Degenerate orbitals and ferromagnetism on a graph of eight sites and 16 bonds

N electrons have the one-particle Hamiltonian T for each spin, and a repulsion U > 0 on every site. Find the lowest eigenvalue E₀ and all ground states for
  (a) T = (c₁†c₂ − 2c₁†c₃ + c₁†c₄ − c₂†c₃ + c₂†c₄ − c₂†c₅ − c₂†c₆ + c₂†c₇ − c₃†c₄ − c₃†c₆ + c₃†c₇ + c₃†c₈ − c₄†c₅ − 2c₆†c₇ − c₆†c₈ + c₇†c₈ + h.c.) + c₂†c₂ + c₃†c₃ − c₅†c₅ − c₈†c₈; N = 3
  (b) T = (c₁†c₂ − c₁†c₃ − 2c₁†c₄ + c₂†c₃ + 2c₂†c₄ − 2c₂†c₅ + 2c₂†c₆ + 4c₂†c₇ + c₃†c₄ − c₃†c₆ + c₃†c₇ + 2c₃†c₈ − c₄†c₅ + c₆†c₇ − 2c₆†c₈ + 2c₇†c₈ + h.c.) + 4c₂†c₂ − 2c₃†c₃ − 3c₄†c₄ − 4c₅†c₅ − 3c₆†c₆ − c₈†c₈; N = 3
  (c) T = (c₁†c₂ + 2c₁†c₃ + c₁†c₄ + c₂†c₃ + c₂†c₄ + c₂†c₅ + c₂†c₆ + c₂†c₇ + c₃†c₄ + c₃†c₆ + c₃†c₇ + c₃†c₈ + c₄†c₅ + 2c₆†c₇ + c₆†c₈ + c₇†c₈ + h.c.) + c₂†c₂ + c₃†c₃ − c₅†c₅ − c₈†c₈; N = 3
  (d) T = (c₁†c₂ + 2c₁†c₃ + c₁†c₄ + c₂†c₃ − c₂†c₄ + 2c₂†c₅ + c₂†c₆ − c₂†c₇ + c₃†c₄ − c₃†c₆ + c₃†c₇ − c₃†c₈ − 2c₄†c₅ − 2c₆†c₇ + c₆†c₈ − c₇†c₈ + h.c.) + c₂†c₂ + c₃†c₃ + 2c₅†c₅ − c₈†c₈; N = 3

(a) With b = c₁ + c₂ − c₃, c₁ − c₃ + c₄, c₂ + c₄ − c₅, c₂ − c₆ + c₇, c₃ − c₆ + c₇ + c₈, Σ b†b has T's hoppings and the diagonal (2, 3, 3, 2, 1, 2, 2, 1). So T = Σ b†b − 2Σ c†c, and as the squares and the repulsion are nonnegative, E₀ ≥ −2N = −6. Equality requires that no site is doubly occupied, and that all electrons are in orbitals that every b annihilates. These are spanned by
  φ₁ = (0, 1, 1, 1, 2, 1, 0, 0)
  φ₂ = (0, −1, −1, −1, −2, 0, 1, 0)
  φ₃ = (−1, 0, −1, 0, 0, 0, 0, 1)
Filling each with spin up reaches the bound. Sites 6, 7 and 8 belong to one orbital each, so in a ground state each orbital has just one electron. Where two orbitals overlap, avoiding double occupancy then makes their spins symmetric (Mielke and Tasaki). Some of the overlaps link φ₁ and φ₂ at site 2; φ₁ and φ₃ at site 3, so the ground states are one multiplet of spin 3/2, at E₀ = −6.

(b) With b = c₁ + c₂ + c₃, 2c₁ − c₃ − c₄, 2c₂ + c₄ − c₅, 2c₂ + c₆ + 2c₇, c₃ − c₆ + c₇ + 2c₈, Σ b†b has T's hoppings and the diagonal (5, 9, 3, 2, 1, 2, 5, 4). So T = Σ b†b − 5Σ c†c, and E₀ ≥ −5N = −15. The null orbitals are
  φ₁ = (−1, −1, 2, −4, −6, 2, 0, 0)
  φ₂ = (2, −1, −1, 5, 3, 0, 1, 0)
  φ₃ = (2, 0, −2, 6, 6, 0, 0, 1)
Sites 6, 7 and 8 belong to one orbital each. Some of the overlaps link φ₁ and φ₂ at site 1; φ₁ and φ₃ at site 1, so the ground states are one multiplet of spin 3/2, at E₀ = −15.

(c) With b = c₁ + c₂ + c₃, c₁ + c₃ + c₄, c₂ + c₄ + c₅, c₂ + c₆ + c₇, c₃ + c₆ + c₇ + c₈, Σ b†b has T's hoppings and the diagonal (2, 3, 3, 2, 1, 2, 2, 1). So T = Σ b†b − 2Σ c†c, and E₀ ≥ −2N = −6. The null orbitals are
  φ₁ = (2, −1, −1, −1, 2, 1, 0, 0)
  φ₂ = (2, −1, −1, −1, 2, 0, 1, 0)
  φ₃ = (1, 0, −1, 0, 0, 0, 0, 1)
Sites 6, 7 and 8 belong to one orbital each. Some of the overlaps link φ₁ and φ₂ at site 1; φ₁ and φ₃ at site 1, so the ground states are one multiplet of spin 3/2, at E₀ = −6.

(d) With b = c₁ + c₂ + c₃, c₁ + c₃ + c₄, c₂ − c₄ + 2c₅, c₂ + c₆ − c₇, c₃ − c₆ + c₇ − c₈, Σ b†b has T's hoppings and the diagonal (2, 3, 3, 2, 4, 2, 2, 1). So T = Σ b†b − 2Σ c†c, and E₀ ≥ −2N = −6. The null orbitals are
  φ₁ = (0, −1, 1, −1, 0, 1, 0, 0)
  φ₂ = (0, 1, −1, 1, 0, 0, 1, 0)
  φ₃ = (−1, 0, 1, 0, 0, 0, 0, 1)
Sites 6, 7 and 8 belong to one orbital each. Some of the overlaps link φ₁ and φ₂ at site 2; φ₁ and φ₃ at site 3, so the ground states are one multiplet of spin 3/2, at E₀ = −6.